The ground-state spin of Cr₅Mn₄ as a 9-site fragment of the face-centred cubic lattice

Sites 1, 4, 5, 7 are Mn²⁺ (s = 5/2); sites 2, 3, 6, 8, 9 are Cr³⁺ (s = 3/2). H = Σ J Sᵢ·Sⱼ over 15 bonds (model values, cm⁻¹):
J = 10 on 2–3, 2–6, 6–9, 8–9
J = 4 on 1–3, 2–5, 2–7, 3–7, 4–8, 5–6, 5–8, 5–9, 6–7, 7–9
J = 1 on 1–4
Without diagonalizing, which total spin from 1/2 to 35/2 has the least energy E(S)? M is the total Sᶻ.

Bounds, including those in the coupled state's steps, are rounded outwards (lower ones down, upper ones up). Differences and the percentage come from the printed bounds.

Lieb–Mattis fails on the loop 2–3–7–2, with its 3 antiferromagnetic bonds. A best collinear state turns 3, 6, 8 down and frustrates 1–4, 2–5, 2–7, 5–9, 7–9, for an energy −246.25 + 2×66.25 = −113.75 and |M| = 17/2. Others tie with it at |M| = 3/2 and 7/2.

S(A) sums the spins on the sites A, and a ⊗ b → c gives the sizes of two spins and of their sum. In a coupled state Sᵢ acts as gᵢS(A) (projection theorem), with g = 1 at first. Joining A to B adds the energy K times the product S(A)·S(B), where K = Σ J gᵢgⱼ over the bonds between them:
  Align S(1,2,7) to 13/2: g = 3/13 for s = 3/2 and 5/13 for s = 5/2, inner bonds 4×3.75 = 15.
  Align S(4,5,9) to 13/2: g = 3/13 for s = 3/2 and 5/13 for s = 5/2, inner bonds 4×3.75 = 15.
  S(1,2,7) with S₃, 13/2 ⊗ 3/2 → 5: product (30 − 48.75 − 3.75)/2 = −11.25, K = 2×4×(5/13) + 10×(3/13) = 70/13, energy −1575/26; g scales by (48.75 − 11.25)/30 = 5/4 and −1/4.
  S(4,5,9) with S₈, 13/2 ⊗ 3/2 → 5: product (30 − 48.75 − 3.75)/2 = −11.25, K = 2×4×(5/13) + 10×(3/13) = 70/13, energy −1575/26; g scales by (48.75 − 11.25)/30 = 5/4 and −1/4.
  S(1,2,3,7) with S(4,5,8,9), 5 ⊗ 5 → 5: product (30 − 30 − 30)/2 = −15, K = 1×(25/52)×(25/52) + 2×4×(15/52)×(25/52) = 3625/2704, energy < −20.109; g scales by 1/2 and 1/2.
  S(1…5,7,8,9) with S₆, 5 ⊗ 3/2 → 7/2: product (15.75 − 30 − 3.75)/2 = −9, K = 2×10×(15/104) + 2×4×(25/104) = 125/26, energy −1125/26.
So min E ≤ 2×15 − 2×1575/26 − 20.109 − 1125/26 < −154.53, with S = 7/2. A matrix-product state certifies E(3/2) ≤ −173.93. Any sector with a lower bound above that is out.

Split H − 20M into solvable pieces, whose minima add up to a lower bound. M′ is a piece's own M:
  4 S₁·S₃ − 10M′ is least at 5/2 ⊗ 3/2 → 2: 4×(−3.25) − 10×2 = −33; likewise S₄·S₈
  S₁·S₄ − 5M′ is least at 5/2 ⊗ 5/2 → 4: 1.25 − 5×4 = −18.75
  6 S₂·S(3,6) is least at 3/2 ⊗ 3 → 3/2: 6×(−6) = −36; likewise S₉·S(6,8)
  2 S(2,3,7)² − 10M′ is least at spin 3/2: 2×3.75 − 10×(3/2) = −7.5; likewise S(5,8,9)²
  2 S(2,5,6)² − 10M′ is least at spin 3/2: 2×3.75 − 10×(3/2) = −7.5; likewise S(6,7,9)²
Bonds in several pieces get their full J: 6 + 4 = 10 on 2–3, 2–6 (and bonds equivalent by symmetry). The pieces' fields total 10 + 5 = 15 on 1, 4; 2×10 = 20 on 2, 3, 5…9. The field missing on single spins costs at most 2×5×(5/2) = 25. Subtract the squares' s(s+1) terms, 130. The sum is −2×33 − 18.75 − 2×36 − 2×7.5 − 2×7.5 − 25 − 130 = −341.75, so at M = S, E(S) ≥ −341.75 + 20S. That reaches −173.93 at S ≈ 8.39, and excludes S ≥ 17/2.

A moment bound minimizes ⟨H⟩ requiring only ⟨O†O⟩ ≥ 0 for spin polynomials O of a given degree (at degree 3, scalars and vectors on connected sites), and that S² acts as S(S+1) in the moments used. Optimality adds two facts about a sector's lowest state: ⟨[H, Sᵢ·Sⱼ×Sₖ]⟩ = 0, and ⟨[O, [H, O]]⟩ ≥ 0 for O = Σ c Sᵢ·Sⱼ. Certified bounds on E(S) (costs are for S = 3/2), with a dash where one wasn't run:
S | multiplets | degree 1 (20 moments, <0.1 s) ≥ | degree 2 (366, 0.2 s) ≥ | + optimality (366, 0.3 s) ≥ | + degree 3 (1965, 4 s) ≥ | trial ≤
1/2 | 6080 | −224.02 | −177.96 | −176.99 | −174.69 | −173.62
3/2 | 11,310 | −225.17 | −179.83 | −178.76 | −175.79 | −173.93
5/2 | 15,024 | −225.59 | −180.67 | −179.45 | −176.17 | −173.76
7/2 | 16,876 | −224.98 | −180.15 | −178.87 | −175.49 | −172.79
9/2 | 16,880 | −223.22 | −178.19 | −176.94 | −173.61 | –
11/2 | 15,365 | −220.26 | −174.81 | −173.68 | – | –
13/2 | 12,856 | −216.04 | −169.89 | – | – | –
15/2 | 9928 | −210.44 | −162.87 | – | – | –
The spins not listed are already excluded.

Degree 1 removes none; degree 2 removes S = 13/2 and 15/2; optimality removes S = 11/2; degree 3 removes S = 9/2. E(3/2) is enclosed to 1.86 cm⁻¹ (1.1% of 173.93). The bounds don't decide among S = 1/2 to 7/2. The trial energy for S = 5/2 is 0.17 cm⁻¹ above that for 3/2, and E(5/2) is enclosed to 2.41.

Uncertified mean ⟨Sᶻᵢ⟩ at M = S = 3/2 in the last relaxation (trial state in brackets): −0.01 (−0.05) on {1,4}, −0.28 (−0.39) on {2,9}, −0.09 (0.03) on {3,8}, 1.21 (1.08) on {5,7}, −0.16 (0.17) on {6}. Over all sites they add up to M, apart from rounding.